Extending a lower bound as orbitals are added: 6 electrons in 5 orbitals of ethenethiol with its C2–S bond stretched to 2.05 Å

Ethenethiol (C₂H₄S, SMILES C=CS, with its heavy atoms numbered from the left), with its C2–S bond stretched from 1.75 to 2.05 Å. Bond lengths in Å: C1–C2 1.32. We keep 6 electrons in 5 localized RHF/6-31G* orbitals, and freeze the other 26. Filled in the mean field: 1 = σ(C2–S), 2 = π(C1–C2), 3 = p(S). Empty: 4 = π*(C1–C2), 5 = σ*(C2–S).

Let a_p and b_p remove an up and a down electron from orbital p, and E_pq = a_p†a_q + b_p†b_q. Then H = Σ h_pq E_pq + ½ Σ (pq|rs) (E_pq E_rs − δ_qr E_ps) is defined by these rounded integrals, with h_pq = h_qp and (pq|rs) = (qp|rs) = (rs|pq). Any others are set to zero. That can drop small repulsion integrals, apart from their mean field, which we add to h. With that and the rounding, this H is only a model of the active space. Energies are in millihartree.
h11 = −2480, h22 = −1898, h33 = −1944, h44 = −1634, h55 = −1953, h15 = −71, h23 = −64, h24 = 227, h34 = 3
(11|11) = 544, (11|22) = 324, (11|33) = 366, (11|44) = 342, (11|55) = 490, (22|22) = 461, (22|33) = 201, (22|44) = 466, (22|55) = 341, (33|33) = 460, (33|44) = 209, (33|55) = 348, (44|44) = 497, (44|55) = 365, (55|55) = 494
(12|12) = 12, (13|13) = 22, (14|14) = 14, (15|15) = 134, (23|23) = 2, (24|24) = 136, (25|25) = 11, (34|34) = 7, (35|35) = 16, (45|45) = 17
(11|15) = 31, (11|23) = 15, (11|24) = −86, (22|15) = 95, (22|23) = −2, (22|24) = −2, (22|34) = −27, (33|15) = −78, (33|23) = 4, (33|24) = −33, (33|34) = 31, (44|15) = 105, (44|24) = −4, (44|34) = −29, (55|15) = 59, (55|23) = 11, (55|24) = −93
(12|13) = 8, (12|14) = −12, (12|25) = 10, (12|45) = −13, (13|14) = −6, (13|25) = 3, (13|35) = −16, (13|45) = −7, (14|25) = −11, (14|45) = 15, (15|23) = 4, (15|24) = −42, (15|34) = −21, (23|24) = −14, (24|34) = −4, (25|45) = −13

We have numbered the empty orbitals roughly in order of falling occupation, from a preliminary diagonalization of the whole active space. We begin with orbitals 1 to 4, dropping every term of H that has another, and then bring back orbital 5. H, E₀, the operators and the sums over orbitals always refer to the orbitals kept so far.

E₀ is the lowest energy of this finite-basis H for 6 electrons with total spin 0. ⟨H⟩ is linear in the moments γ_pq = ⟨E_pq⟩ and Γ(pq|rs) = ⟨E_pq E_rs⟩ − δ_qr γ_ps, the spin-free one- and two-electron reduced density matrices (RDMs). As H is real, we can take the state to be real, with γ_pq = γ_qp and Γ(pq|rs) = Γ(rs|pq) = Γ(qp|sr). Minimizing ⟨H⟩ over all values of the moments that meet a chosen set of necessary conditions is a semidefinite program, and gives a lower bound (the variational 2-RDM method, or bootstrap).

Our operators are the excitations E_pq, the triplet excitations M_pq = √6 b_p†a_q, the singlet pairs S_pq = b_q a_p + b_p a_q, the triplet pairs T_pq = √6 a_q a_p, the hole pairs S† and T†, and c_p = √2 a_p and c†. The square roots only clear fractions. Averaging a state over all directions of its spin leaves γ and Γ unchanged, so we always do so, for trial states too. Then γ and Γ determine the averages of our operators' products. Normal ordering gives
⟨E_pq†E_rs⟩ = δ_pr γ_qs + Γ(qp|rs)
⟨M_pq†M_rs⟩ = 3δ_pr γ_qs − Γ(qp|rs) − 2Γ(qs|rp)
⟨S_pq†S_rs⟩ = Γ(pr|qs) + Γ(ps|qr)
⟨T_pq†T_rs⟩ = Γ(pr|qs) − Γ(ps|qr)
For holes, add 2δ_pq w_rs + 2δ_rs w_pq − δ_ps w_rq − δ_rq w_ps to each Γ(pq|rs), where w = δ − γ.

The N-representability conditions that we impose are:
- Sum rules, two for the number of electrons and one for the total spin: Σ γ_pp = 6, Σ_r Γ(pq|rr) = 5γ_pq and Σ_r Γ(pr|rq) = −γ_pq.
- Box bounds: 0 ≤ γ_pp ≤ 2, 0 ≤ Γ(pp|qq) ≤ 4, and any other γ is within ±1 and Γ within ±2.
- ⟨A†A⟩ ≥ 0 for each single operator A above.
- The square O†O has ⟨O†O⟩ ≥ 0 for every real combination O of the operators in a chosen basis, so that their moment matrix ⟨A†B⟩ is positive semidefinite. It has a block for each type of operator, and the constant 1 counts as type E. Complete blocks give the P (S, T), Q (S†, T†) and G (E, M) conditions. With only two holes, as at the start, Q alone would already be exact.

This H is small enough to diagonalize, so we do that first. To make a trial state, we take the main kets of the exact lowest state, and optimize and round their amplitudes. This trial state, which we don't normalize, gives an upper bound. In its kets, pq creates the singlet pair a_p†b_q† + a_q†b_p†, and pp creates a_p†b_p†.
ψ = 200|11 22 33⟩ − 40|11 33 44⟩ − 3|11 23 44⟩ − 2|22 33 44⟩
Its energy is U ≈ −7714.532, and its correlation energy, counted from its first ket, is 28. The orbitals hold 2.00, 1.92, 2.00 and 0.08 electrons. By the gap we mean U minus the lower bound, and by a gain or loss a rise or fall of the lower bound. We also solve with complete blocks beforehand, and use that bound and E₀ to judge our progress and decide when to stop.

We start with an empty basis. The bound is then −9332.

At each step we look for single operators or small groups that would rule out the current minimizer, and shortlist them, mainly by cheap estimates that use ψ. We try each candidate by solving again, and keep the one that raises the bound most per operator. Those that we show or work through are picked afterwards: the winner, and a sample that favours large gains and violations. Choices are made before rounding, and ties or very near ties are broken arbitrarily. Gains, losses and computed bounds follow from the rounded gaps, so a very small gain or loss shows as zero. Moments, matrix entries, weights and other diagnostics are each rounded from unrounded values, so they can disagree in the last digits, or show as zero when small. Numbers are computed in floating point unless they are called proved. Proved bounds are rounded outwards, and the windows between them come from the printed numbers, as do percentages. By the minimizer we mean the optimal moments, taken near their analytic centre if they aren't unique.

The dual solution is a certificate: it writes ⟨H⟩ as the bound plus nonnegative terms, such as weighted squares. A term's slack is its value in ψ, so the slacks add up to the gap and show where the bound, or ψ, falls short. In a tight certificate, an operator's square can therefore have a large weight only if the operator nearly annihilates ψ. A certificate's split into squares isn't unique, so squares that we quote in different places can come from different splits.

Step 1. The gap is 1617. We try 22 candidates, and show 11.
Terms with most slack, taking at most one from each block: 136(2 + Γ(24|24)) has 220; 95(2 − Γ(11|24)) has 190; 93(2 − Γ(12|41)) has 186.
(a) The minimizer has Γ(11|24) = 2 (0.00 in ψ; coefficient −172 in ⟨H⟩, counting every term with this moment) and Γ(12|41) = 2 (0.00 in ψ; coefficient −24 in ⟨H⟩). For A = S12† and B = S14†,
⟨A†A⟩ = 2 − γ11 − γ22 + Γ(11|22) + Γ(12|21) = 0
⟨A†B⟩ = −γ24 + Γ(11|24) + Γ(12|41) = 4.67, ⟨B†B⟩ = 2 − γ11 − γ44 + Γ(11|44) + Γ(14|41) = 0
So O = A − B has ⟨O†O⟩ = −9.3, against 0 in ψ.
Adding S12† and S14† would constrain Γ(11|24) and Γ(12|41), whose box-bound terms have slack 190 + 186 = 376. They gain 363.
(b) The minimizer has Γ(11|24) = 2 (0.00 in ψ; coefficient −172 in ⟨H⟩), γ24 = −0.67 (0.00 in ψ; coefficient 454 in ⟨H⟩), Γ(12|41) = 2 (0.00 in ψ; coefficient −24 in ⟨H⟩), γ22 = 2, γ44 = 0, Γ(11|22) = 4, Γ(11|44) = 0, Γ(12|21) = −2 and Γ(14|41) = 0. For O = M12 + M14,
⟨O†O⟩ = [3γ22 − 2Γ(11|22) − Γ(12|21)] + [3γ44 − 2Γ(11|44) − Γ(14|41)] + 2[3γ24 − 2Γ(11|24) − Γ(12|41)] = 0.00 + 0.00 − 16.02 = −16.02, against less than 0.1 in ψ.
Adding M12 and M14 would constrain Γ(11|24) and Γ(12|41), whose box-bound terms have slack 190 + 186 = 376. They gain 416.
(c) The minimizer has Γ(11|23) = −2 (0.01 in ψ; coefficient 30 in ⟨H⟩) and Γ(11|24) = 2 (0.00 in ψ; coefficient −172 in ⟨H⟩). For A = M12, B = M13 and C = M14,
⟨A†A⟩ = 3γ22 − 2Γ(11|22) − Γ(12|21) = 0
⟨A†B⟩ = 3γ23 − 2Γ(11|23) − Γ(12|31) = 8, ⟨B†B⟩ = 3γ33 − 2Γ(11|33) − Γ(13|31) = 0
⟨A†C⟩ = 3γ24 − 2Γ(11|24) − Γ(12|41) = −8, ⟨B†C⟩ = 3γ34 − 2Γ(11|34) − Γ(13|41) = 6, ⟨C†C⟩ = 3γ44 − 2Γ(11|44) − Γ(14|41) = 0
So O = A − 0.9B + 0.9C has ⟨O†O⟩ = −39, against less than 0.1 in ψ.
Adding M12, M13 and M14 would constrain Γ(11|24), Γ(12|41), Γ(12|31), Γ(13|41) and 2 more, whose box-bound terms have slack 190 + 186 + 61 + 17 + 25 = 479. They gain 510.
Gains from other candidates: E12 and E14 → 149; M11 and M24 → 279; M13 and M14 → 33; M13, M14 and M31 → 101; M24 and M42 → 245; M33 and M34 → 240; S12 and S14 → 355; S22 and S44 → 245.
We keep M12 and M14. Since M12 puts an electron into the nearly full σ(C2–S), it nearly annihilates ψ, and its square averages to only 0.0006 there. The new certificate has M12 in the square of M12 + 0.89 M14, with weight 35, and its cross terms with M12 supply 188 of the coefficient 454 of γ24 in ⟨H⟩.

In tables, O combines the new operators, and perhaps some already in the basis, so that its square has a negative average at the minimizer.

Steps 2 to 13, showing only what we keep:
step | gap | add | O | ⟨O†O⟩ | in ψ | gain
2 | 1201 | S22, S34, S44 | S34 − S44 − 0.7 S22 | −17 | 1.0 | 380
3 | 821 | S33 | S33 + S34 + S44 | −12 | 4.2 | 147
4 | 674 | S23 | S23 − 0.8 S34 − 0.8 S44 | −11 | 2.0 | 127
5 | 547 | S24 | S24 − 0.8 S23 + 0.6 S22 | −11 | 2.6 | 103
6 | 444 | S11 | S11 − S24 − S34 | −12 | 4.1 | 118
7 | 326 | M31 | M12 − M31 | −8.2 | <0.01 | 61
8 | 264.9 | M13 | M12 − M13 | −12 | <0.1 | 48.4
9 | 216.5 | M21 | M21 + M31 | −5.6 | 0.20 | 44.1
10 | 172.4 | M11, M24, M34 | M11 − 0.8 M24 + 0.8 M34 | −12 | 0.2 | 117.1
11 | 55.3 | M22 | M22 + M34 | −2.0 | <0.01 | 31.8
12 | 23.45 | M32 | M22 + M32 | −8.1 | <0.01 | 16.50
13 | 6.95 | M42 | M24 − 0.2 M42 | −0.16 | 0.001 | 4.18

With 18 operators added, the gap is 2.768. We stop here to keep the program small. We try removing each operator in turn, and drop S24, which adds little. The gap is then 2.783.

The sum-of-squares certificate for the conditions that we chose, rounded to rational numbers and verified in exact arithmetic, proves E₀ ≥ −7717.316.

With the trial state, we have proved −7717.316 ≤ E₀ ≤ −7714.532, a window of 2.784, or 10% of ψ's correlation energy. Our earlier diagonalization gave E₀ ≈ −7714.597, so the lower bound is off by 2.719 and the upper by 0.065.

Now bring back orbital 5, σ*(C2–S). That can lower E₀, so the last lower bound need not hold.

As before, we first diagonalize H, solve with complete blocks, and make a trial state:
ψ = 200|11 22 33⟩ − 39|11 33 44⟩ − 25|22 33 55⟩ + 6|33 44 55⟩ − 5|12 33 45⟩ − 3|11 22 55⟩ − 3|11 23 44⟩ + 3|15 22 34⟩ + 2|15 24 33⟩ − 2|22 33 44⟩ − |22 34 55⟩
Its energy is U ≈ −7736.656, and its correlation energy, counted from its first ket, is 50. The orbitals hold 1.96, 1.92, 2.00, 0.08 and 0.04 electrons.

With the basis that we have, the bound is −10857.

No operator in the basis acts on the new orbital yet. So for as long as box bounds account for over 30% of the gap, we try whole classes of operators that do, and keep the class that gains most per operator if it closes at least a fifth of the gap. The gap is 3120.
Slack in each block or other part of the certificate, leaving out any that rounds to zero: box bounds 3060, single operators 11, M 19, S 30.
Terms with most slack: 190(2 − Γ(15|33)) has 380; 176(2 + Γ(15|44)) has 352; 156(2 + Γ(15|22)) has 312.
The off-diagonal moments that lower the minimizer's energy most, relative to ψ, are Γ(15|44) = −2 (0.00 in ψ; coefficient 210 in ⟨H⟩), Γ(15|22) = −2 (0.00 in ψ; coefficient 190 in ⟨H⟩) and Γ(24|55) = 2 (0.00 in ψ; coefficient −186 in ⟨H⟩).
add | gain
E15, E25, E35, E45 | 125
E15, E25, E35, E45, E51, E52, E53, E54, E55 | 597
E51, E52, E53, E54 | 73
M15, M25, M35, M45 | 1598
M15, M25, M35, M45, M51, M52, M53, M54, M55 | 2445
M51, M52, M53, M54 | 1031
S15, S25, S35, S45, S55 | 865
S15†, S25†, S35†, S45†, S55† | 296
T15, T25, T35, T45 | 21
T15†, T25†, T35†, T45† | 6
We keep M15, M25, M35 and M45.

The gap is 1522.
Slack by part: box bounds 1307, single operators 13, M 56, S 146.
Off the diagonal, the energy is lowered most by Γ(15|44) = −2 (0.00 in ψ; coefficient 210 in ⟨H⟩), Γ(15|22) = −2 (0.00 in ψ; coefficient 190 in ⟨H⟩) and Γ(24|55) = 1.85 (0.00 in ψ; coefficient −186 in ⟨H⟩).
add | gain
E15, E25, E35, E45 | 5
E15, E25, E35, E45, E51, E52, E53, E54, E55 | 392
E51, E52, E53, E54 | 23
M51, M52, M53, M54 | 805
M51, M52, M53, M54, M55 | 847
S15, S25, S35, S45, S55 | 179
S15†, S25†, S35†, S45†, S55† | 83
T15, T25, T35, T45 | 38
T15†, T25†, T35†, T45† | 55
We keep M51, M52, M53 and M54.

We try the classes once more, but the one that gains most per operator would close less than a fifth of the gap, so we leave it out.

Step 1. The gap is 717. We try 22 candidates, and show 9.
Slack by part: box bounds 334, single operators 12, M 191, S 180.
Terms with most slack: 106(2 + Γ(13|35)) has 211; the square of S33 + 0.78 S34 + 0.44 S11 − 0.29 S23 + … with weight 30 has 147.
Off the diagonal, the energy is lowered most by Γ(15|44) = −1.71 (0.00 in ψ; coefficient 210 in ⟨H⟩), Γ(15|33) = 2 (0.00 in ψ; coefficient −156 in ⟨H⟩), Γ(24|55) = 1.07 (0.00 in ψ; coefficient −186 in ⟨H⟩) and Γ(15|22) = −0.87 (0.00 in ψ; coefficient 190 in ⟨H⟩).
add | O | ⟨O†O⟩ | in ψ | gain
E31, E35 | E31 + E35 | −2.5 | <0.01 | 140
M33 | M15 − M33 − 0.9 M24 | −6.6 | 0.37 | 125
M43 | M34 − 0.5 M43 | −0.26 | 1.4 | 1
M44 | M32 − M44 | −4.6 | 0.03 | 90
M55 | M55 + 0.9 M32 | −4.8 | 0.02 | 42
S24 | S24 + 0.8 S44 + 0.7 S22 | −2.5 | 1.1 | 115
T13, T35 | T35 + 0.8 T13 | −4.6 | 3.9 | 187
T13†, T35† | T13† + T35† | −8.6 | <0.01 | 333
T25†, T35† | T25† + T35† | −6.5 | 0.20 | 6
We keep T13† and T35†. Since T35† puts an electron into the nearly full p(S), it nearly annihilates ψ, and its square averages to only 0.0025 there. The new certificate has T35† in the square of T13† + 0.93 T35†, with weight 43, and its cross terms with T35† supply −81 of the coefficient −156 of Γ(15|33) in ⟨H⟩.

If a square averages to −v at the minimizer, forcing it up to zero should raise the bound by about kv²/2, where k is its stiffness. A new operator often gains more than that, since it allows other squares too. One extra solve gives the stiffness of every square: 1/k = gᵀ(∇²Φ)⁻¹g, where g is the gradient of that average with respect to the independent moments, and Φ = −μ Σ log det is the interior-point solver's barrier, summed over the blocks and scalar inequalities, at the central path's point with μ = gap/200. These estimates can be a poor guide, so we leave them out at steps where box bounds account for much of the gap.

Step 2. The gap is 384. We try 22 candidates, and show 7.
Slack by part: box bounds 58, single operators 9, M 151, S 166.
(a) The minimizer has Γ(23|34) = 2 (0.00 in ψ; coefficient 0 in ⟨H⟩) and Γ(24|43) = −2 (0.00 in ψ; coefficient −8 in ⟨H⟩). For A = M33, B = M24 and C = M34,
⟨A†A⟩ = 3γ33 − 3Γ(33|33) = 2.21
⟨A†B⟩ = −2Γ(23|34) − Γ(24|33) = −2.84, ⟨B†B⟩ = 3γ44 − 2Γ(22|44) − Γ(24|42) = 1.66
⟨A†C⟩ = 3γ34 − 3Γ(33|34) = 1.29, ⟨B†C⟩ = −2Γ(23|44) − Γ(24|43) = −0.13, ⟨C†C⟩ = 3γ44 − 2Γ(33|44) − Γ(34|43) = 0.03
So O = A + 0.9B − 0.8C has ⟨O†O⟩ = −3.4, against 0.21 in ψ.
Adding M33 would give the enlarged matrix the lowest eigenvalue −2.1, whose eigenvector's square has stiffness 28, which suggests a gain of 62. It gains 63.
(b) The minimizer has Γ(24|44) = −0.53 (0.00 in ψ; coefficient −8 in ⟨H⟩), Γ(22|24) = −0.50 (0.00 in ψ; coefficient −4 in ⟨H⟩), Γ(22|22) = 1.03 (1.92 in ψ), Γ(22|44) = 0.86, Γ(24|24) = −0.72, Γ(24|42) = −0.52 and Γ(44|44) = 0.76. For O = S24 + 0.8 S44 + 0.7 S22,
⟨O†O⟩ = [Γ(22|44) + Γ(24|42)] + 1.28Γ(44|44) + 0.98Γ(22|22) + 3.2Γ(24|44) + 2.8Γ(22|24) + 2.24Γ(24|24) = 0.34 + 0.97 + 1.01 − 1.70 − 1.40 − 1.61 = −2.39, against 1.1 in ψ.
Adding S24 would give eigenvalue −1.3 and stiffness 15, so we expect 13. It gains 85.
Gains from other candidates: E23 and E43 → 33; M44 → 26; S15 → 67; T25 and T35 → 5; T25† → 10.
We keep S24, which takes a singlet pair from π(C1–C2) and π*(C1–C2). The new certificate has S24 in the square of S24 + 0.61 S44 + 0.54 S22 − 0.42 S23 + …, with weight 63, and its cross terms with S24 supply −53 of the coefficient −54 of Γ(22|34) in ⟨H⟩.

Step 3. The gap is 299.4. We try 23 candidates, and show 9.
Terms with most slack: the square of S34 − 0.94 S23 + 0.8 S24 + 0.47 S44 + … with weight 33 has 98; the square of M14 + 0.35 M52 − 0.33 M54 + 0.22 M53 + … with weight 66 has 57.
(a) The minimizer has Γ(23|34) = 2 (0.00 in ψ; coefficient 0 in ⟨H⟩), γ33 = 1.40, γ44 = 0.79, Γ(22|44) = 0.74, Γ(24|33) = −0.88, Γ(24|42) = −0.39 and Γ(33|33) = 0.79. For O = M24 + 0.9 M33,
⟨O†O⟩ = [3γ44 − 2Γ(22|44) − Γ(24|42)] + 0.81[3γ33 − 3Γ(33|33)] − 1.8[2Γ(23|34) + Γ(24|33)] = 1.28 + 1.48 − 5.62 = −2.86, against 0.23 in ψ.
Adding M33 would give eigenvalue −2.3 and stiffness 21, so we expect 56. It gains 49.9.
(b) The minimizer has Γ(25|54) = −1.81 (0.00 in ψ; coefficient −26 in ⟨H⟩), Γ(55|55) = 0.62 (0.03 in ψ), γ55 = 0.62 and Γ(24|55) = 1.28. For O = M55 − 0.8 M24,
⟨O†O⟩ = [3γ55 − 3Γ(55|55)] + 0.64[3γ44 − 2Γ(22|44) − Γ(24|42)] + 1.6[Γ(24|55) + 2Γ(25|54)] = 0.00 + 0.82 − 3.74 = −2.92, against 0.16 in ψ.
Adding M55 would give eigenvalue −2.5 and stiffness 14, so we expect 44. It gains 37.1.
Gains from other candidates: E15, E24 and E42 → 47.7; E32 and E34 → 21.9; M44 → 12.5; S55 → 24.3; S15† and S24† → 28.5; T14, T25 and T45 → 24.6; T12† → 0.5.
We keep M33, which flips the spin in p(S).

Step 4. The gap is 249.5. We try 23 candidates.
Off the diagonal, the energy is lowered most by Γ(11|24) = 0.90 (0.00 in ψ; coefficient −172 in ⟨H⟩), Γ(24|55) = 0.80 (0.00 in ψ; coefficient −186 in ⟨H⟩) and Γ(15|33) = 0.73 (0.00 in ψ; coefficient −156 in ⟨H⟩).
As a check, we then solve for each operator not yet in block M, with these gains: M23 → 9.3; M41 → 5.1; M43 → 7.8; M44 → 19.0; M55 → 19.0.
And for each not yet in block S: S12 → 0.0; S13 → 0.0; S14 → 0.0; S15 → 33.1; S25 → 0.0; S35 → 0.0; S45 → 0.0; S55 → 24.7.
And for each not yet in block T†: T12† → 0.1; T14† → 6.8; T15† → 0.0; T23† → 0.0; T24† → 0.0; T25† → 6.4; T34† → 0.0; T45† → 1.5.
The best of these is also the best of our candidates. We keep S15, which takes a singlet pair from σ(C2–S) and σ*(C2–S). The new certificate has S15 in the square of S15 + 0.5 S44 − 0.49 S34 − 0.2 S24 + …, with weight 43, and its cross terms with S15 supply −17 of the coefficient −26 of Γ(12|54) in ⟨H⟩.

Step 5. The gap is 216.4. We try 22 candidates, and show 11.
Slack by part: single operators 10, M 120, S 86.
(a) The minimizer has Γ(15|24) = 1.26 (0.09 in ψ; coefficient −84 in ⟨H⟩), Γ(15|42) = 0.65 (−0.03 in ψ; coefficient −84 in ⟨H⟩), γ22 = 1.55, γ44 = 0.71, γ55 = 0.62, Γ(15|51) = −0.31, Γ(24|24) = −0.55 and Γ(24|42) = −0.27. For O = E15 − 0.7 E24 − 0.7 E42,
⟨O†O⟩ = [γ55 + Γ(15|51)] + 0.49[γ44 + Γ(24|42)] + 0.49[γ22 + Γ(24|42)] − 1.4Γ(15|42) − 1.4Γ(15|24) + 0.98Γ(24|24) = 0.31 + 0.22 + 0.63 − 0.91 − 1.76 − 0.54 = −2.05, against 0.56 in ψ.
Adding E15, E24 and E42 would give eigenvalue −1.0 and stiffness 110, so we expect 55. They gain 78.5.
(b) The minimizer has Γ(11|33) = 2.44 (3.93 in ψ) and Γ(15|33) = 0.64 (0.00 in ψ; coefficient −156 in ⟨H⟩). For A = S13† and B = S35†,
⟨A†A⟩ = 2 − γ11 − γ33 + Γ(11|33) + Γ(13|31) = 0.05
⟨A†B⟩ = −γ15 + Γ(13|35) + Γ(15|33) = 0.78, ⟨B†B⟩ = 2 − γ33 − γ55 + Γ(33|55) + Γ(35|53) = 0.13
So O = A − B has ⟨O†O⟩ = −1.4, against less than 0.01 in ψ.
Adding S13† and S35† would give eigenvalue −0.69 and stiffness 240, so we expect 57. They gain 49.2.
Gains from other candidates: E15, E24 and E51 → 69.0; M23 → 21.1; M41 → 8.0; M44 → 10.5; M55 → 10.5; T14, T25 and T45 → 25.2; T14† → 3.4; T14†, T25† and T45† → 64.4; T23† and T34† → 29.6.
We keep E15, E24 and E42. The new certificate has E42 in the square of E24 − 0.81 E15 + 0.56 E42, with weight 70, and its cross terms with E42 supply −64 of the coefficient −84 of Γ(15|24) in ⟨H⟩.

Step 6. The gap is 137.9. We try 27 candidates, and show 8.
(a) The minimizer has γ44 = 0.62 (0.08 in ψ) and Γ(11|34) = −0.78 (0.00 in ψ; coefficient 0 in ⟨H⟩). For A = T14† and B = T13†,
⟨A†A⟩ = 6 − 3γ11 − 3γ44 + Γ(11|44) − Γ(14|41) = 0
⟨A†B⟩ = −3γ34 + Γ(11|34) − Γ(13|41) = −0.48, ⟨B†B⟩ = 6 − 3γ11 − 3γ33 + Γ(11|33) − Γ(13|31) = 0.32
So O = A + 0.7B has ⟨O†O⟩ = −0.52, against 0.093 in ψ.
Adding T14† would give eigenvalue −0.48 and stiffness 53, so we expect 6.1. It gains 8.7.
(b) The minimizer has γ33 = 1.50 (2.00 in ψ), Γ(22|34) = 0.41 (0.00 in ψ; coefficient −54 in ⟨H⟩), Γ(23|32) = −0.85 (−1.92 in ψ; coefficient 2 in ⟨H⟩), γ34 = −0.23, γ44 = 0.62, Γ(22|33) = 2.67, Γ(22|44) = 0.46, Γ(23|42) = −0.04 and Γ(24|42) = −0.23. For O = M23 + 0.7 M24,
⟨O†O⟩ = [3γ33 − 2Γ(22|33) − Γ(23|32)] + 0.49[3γ44 − 2Γ(22|44) − Γ(24|42)] + 1.4[3γ34 − 2Γ(22|34) − Γ(23|42)] = 0.01 + 0.57 − 2.06 = −1.48, against 0.34 in ψ.
Adding M23 would give eigenvalue −1.5 and stiffness 9.1, so we expect 10. It gains 23.0.
(c) The minimizer has Γ(11|33) = 2.61 (3.93 in ψ) and Γ(15|34) = 1.26 (0.06 in ψ; coefficient −42 in ⟨H⟩). For A = T13† and B = T45†,
⟨A†A⟩ = 6 − 3γ11 − 3γ33 + Γ(11|33) − Γ(13|31) = 0.32
⟨A†B⟩ = Γ(14|35) − Γ(15|34) = −2.15, ⟨B†B⟩ = 6 − 3γ44 − 3γ55 + Γ(44|55) − Γ(45|54) = 3.53
So O = A + 0.5B has ⟨O†O⟩ = −0.95, against 1.3 in ψ.
Adding T45† would give eigenvalue −0.83 and stiffness 32, so we expect 11. It gains 19.9.
Gains from other candidates: E22, E33 and E43 → 54.1; E43 → 19.9; E44 → 4.2; E51 → 13.1; S13† and S35† → 26.3.
We keep M23, which moves an electron from p(S) to π(C1–C2) and flips its spin.

Steps 7 to 12, showing only what we keep:
step | gap | add | O | ⟨O†O⟩ | in ψ | gain
7 | 114.9 | E43 | E15 − 0.7 E43 | −0.90 | 0.90 | 19.8
8 | 95.1 | E51 | E15 − 0.4 E43 + 0.4 E51 | −0.24 | 0.42 | 24.1
9 | 71.0 | E22, E33, E44 | E15 − E33 + 0.8 E22 + 0.5 E44 | −1.3 | 0.23 | 44.6
10 | 26.38 | 1 | E24 + 0.7 E22 + 0.6 E44 + 0.3 E42 − 1.5 | −0.088 | 0.039 | 10.92
11 | 15.46 | S55 | S55 + 0.9 S44 + 0.3 S22 + 0.2 S11 | −0.43 | 0.079 | 3.64
12 | 11.82 | E34 | E34 − 0.9 E15 − 0.2 E51 + 0.1 E43 | −0.12 | 0.019 | 3.24

With 25 operators added, the gap is 8.58. We stop here to keep the program small. We try removing each operator in turn, and drop T13† and T35†, which add little. The gap is then 8.58.

The sum-of-squares certificate for the conditions that we chose, rounded to rational numbers and verified in exact arithmetic, proves E₀ ≥ −7745.24. These are some of its main squares:
weight | operator | slack
252 | E15 − 0.27 E33 + 0.27 E44 + 0.25 E22 + … | 1.1
165 | E24 + 0.65 E22 + 0.61 E44 − 1.52 + … | 0.3
88 | E22 + 0.93 E44 + 0.18 E33 − 2.37 + … | 0.3
73 | M15 + 0.16 M33 + 0.13 M34 − 0.12 M51 + … | 1.0
34 | M24 − 0.21 M42 + 0.19 M32 + 0.08 M22 + … | 0.5
The sum E22 + E44 counts the electrons in π(C1–C2) and π*(C1–C2) together, and that number fluctuates much less than its parts: its variance is 0.0017 in ψ, against 0.15 for E44 alone.
The sum E22 + E44 counts the electrons in π(C1–C2) and π*(C1–C2) together, and that number fluctuates much less than its parts: its variance is 0.0017 in ψ, against 0.14 for E22 alone.
To see why M15 and M51 go together, note that M15|22 33 55⟩ = −M51|11 22 33⟩. These kets have amplitudes −25 and 200 in ψ, so they cancel in M15 − 0.12 M51. Its square averages to 0.0043 in ψ, against 0.10 for M15 alone.

With the trial state, we have proved −7745.24 ≤ E₀ ≤ −7736.65, a window of 8.59, or 17% of ψ's correlation energy. Our earlier diagonalization gave E₀ ≈ −7736.97, so the lower bound is off by 8.27 and the upper by 0.32.

Here is a summary, with the gaps that complete blocks would leave, alone and with the T1 and T2 conditions (⟨O†O + OO†⟩ ≥ 0 for every cubic O):
orbitals | operators kept | gap | with P, Q and G | with T1 and T2 too
4 | 17 | 2.783 | 0.064 | 0.064
5 | 40 | 8.58 | 2.137 | 0.339